An SU(N) antiferromagnet on a graph of nine sites and ten bonds

Each site has one of N colours A, B, …, and Pᵢⱼ swaps two sites. Enclose the lowest eigenvalue E₀ of
  (a) H = P₁₂ + P₂₃ + P₃₄ + P₃₅ + P₄₆ + 3P₄₇ + P₅₇ + 3P₅₈ + P₇₉ + P₈₉, with N = 3
  (b) H = 2P₁₂ + P₂₃ + 2P₃₄ + 2P₃₅ + 4P₄₆ + 4P₄₇ + 4P₅₇ + 4P₅₈ + 2P₇₉ + 2P₈₉, with N = 3
  (c) H = 4P₁₂ + 2P₂₃ + P₃₄ + P₃₅ + 2P₄₆ + 2P₄₇ + P₅₇ + P₅₈ + 4P₇₉ + P₈₉, with N = 3
  (d) H = 2P₁₂ + 3P₂₃ + 3P₃₄ + 3P₃₅ + 4P₄₆ + 3P₄₇ + 4P₅₇ + 3P₅₈ + 3P₇₉ + 4P₈₉, with N = 3

Bounds are rounded outwards (lower ones down, upper ones up). Percentages come from the rounded numbers as printed.

(a) Each swap is ±1, so E₀ ≥ −14. A group of sites is classified by Young diagrams of at most N rows, written by their row lengths. The sum of the swaps of a new site with the group equals the content of the new box, its column minus its row (Jucys and Murphy). Too few colours forbid the lowest contents. The swaps of two new sites with a group add up to their two contents minus their own swap, which must be 1 if their boxes share a row and −1 if they share a column. Split H into the left sides of
  P₂₃ + P₃₄ + P₃₅ ≥ −2: site 3's box has content at least 1 − N = −2
  P₅₇ + P₅₈ + P₇₉ + P₈₉ ≥ −2: adding 5 and 9 to {7, 8} gives at least 1 − 2 − 1 from (1, 1), −1 + 0 − 1 from (2)
  P₁₂ + P₄₆ + 3P₄₇ + 2P₅₈ ≥ −7
The shared terms add up: 2 + 1 = 3 for P₅₈. So E₀ ≥ −11.

For an upper bound, take the antisymmetric states of colours ABC on sites 1, 2 and 3; AC on sites 4 and 7; ABC on sites 5, 8 and 9; B on site 6. A swap is −1 within a group, and between groups its mean is the chance that the two colours agree. So ⟨H⟩ = −1 − 1 + 1/3 + 1/3 + 3·(−1) + 1/3 + 3·(−1) + 1/3 − 1 = −23/3 ≤ −7.6666.

Hence −11 ≤ E₀ ≤ −7.6666, a gap of 27% of the trial energy's depth below the spectrum's mean (at 14/3).

(b) Each swap is ±1, so E₀ ≥ −27. Split H into the left sides of
  2(P₃₄ + P₄₆ + P₄₇) ≥ −4: site 4's box has content at least −2
  2(P₅₇ + P₅₈ + P₇₉ + P₈₉) ≥ −4: adding 5 and 9 to {7, 8} gives at least 1 − 2 − 1 from (1, 1), −1 + 0 − 1 from (2)
  2(P₃₅ + P₅₇ + P₅₈) ≥ −4: site 5's box has content at least −2
  2P₁₂ + P₂₃ + 2P₄₆ + 2P₄₇ ≥ −7
Here 2 + 2 = 4 for P₄₆, P₄₇, P₅₇, P₅₈. So E₀ ≥ −19.

For an upper bound, take the antisymmetric states of colours ABC on sites 1, 2 and 3; ABC on sites 4, 6 and 7; ABC on sites 5, 8 and 9. So ⟨H⟩ = 2·(−1) − 1 + 2·(1/3) + 2·(1/3) + 4·(−1) + 4·(−1) + 4·(1/3) + 4·(−1) + 2·(1/3) + 2·(−1) = −41/3 ≤ −13.6666.

Hence −19 ≤ E₀ ≤ −13.6666, a gap of 24% of the trial energy's depth below the spectrum's mean (at 9).

(c) Each swap is ±1, so E₀ ≥ −19. Split H into the left sides of
  P₂₃ + P₃₄ + P₃₅ ≥ −2: site 3's box has content at least −2
  P₅₇ + P₅₈ + P₇₉ + P₈₉ ≥ −2: adding 5 and 9 to {7, 8} gives at least 1 − 2 − 1 from (1, 1), −1 + 0 − 1 from (2)
  4P₁₂ + P₂₃ + 2P₄₆ + 2P₄₇ + 3P₇₉ ≥ −12
Here 1 + 1 = 2 for P₂₃; 3 + 1 = 4 for P₇₉. So E₀ ≥ −16.

For an upper bound, take the antisymmetric states of colours ABC on sites 1, 2 and 3; BC on sites 4 and 6; AC on sites 5 and 8; AB on sites 7 and 9. So ⟨H⟩ = 4·(−1) + 2·(−1) + 1/3 + 1/3 + 2·(−1) + 2·(1/4) + 1/4 − 1 + 4·(−1) + 1/4 = −34/3 ≤ −11.3333.

Hence −16 ≤ E₀ ≤ −11.3333, a gap of 26% of the trial energy's depth below the spectrum's mean (at 19/3).

(d) Each swap is ±1, so E₀ ≥ −32. Split H into the left sides of
  P₃₄ + P₃₅ + P₄₇ + P₅₇ ≥ −2: adding 3 and 7 to {4, 5} gives at least 1 − 2 − 1 from (1, 1), −1 + 0 − 1 from (2)
  2(P₂₃ + P₃₄ + P₃₅) ≥ −4: site 3's box has content at least −2
  3(P₅₇ + P₅₈ + P₇₉ + P₈₉) ≥ −6: adding 5 and 9 to {7, 8} gives at least 1 − 2 − 1 from (1, 1), −1 + 0 − 1 from (2)
  2P₁₂ + P₂₃ + 4P₄₆ + 2P₄₇ + P₈₉ ≥ −10
Here 1 + 2 = 3 for P₂₃, P₃₄, P₃₅; 2 + 1 = 3 for P₄₇; 1 + 3 = 4 for P₈₉, P₅₇. So E₀ ≥ −22.

For an upper bound, take the antisymmetric states of colours ABC on sites 1, 2 and 3; ABC on sites 4, 6 and 7; ABC on sites 5, 8 and 9. So ⟨H⟩ = 2·(−1) + 3·(−1) + 3·(1/3) + 3·(1/3) + 4·(−1) + 3·(−1) + 4·(1/3) + 3·(−1) + 3·(1/3) + 4·(−1) = −44/3 ≤ −14.6666.

Hence −22 ≤ E₀ ≤ −14.6666, a gap of 29% of the trial energy's depth below the spectrum's mean (at 32/3).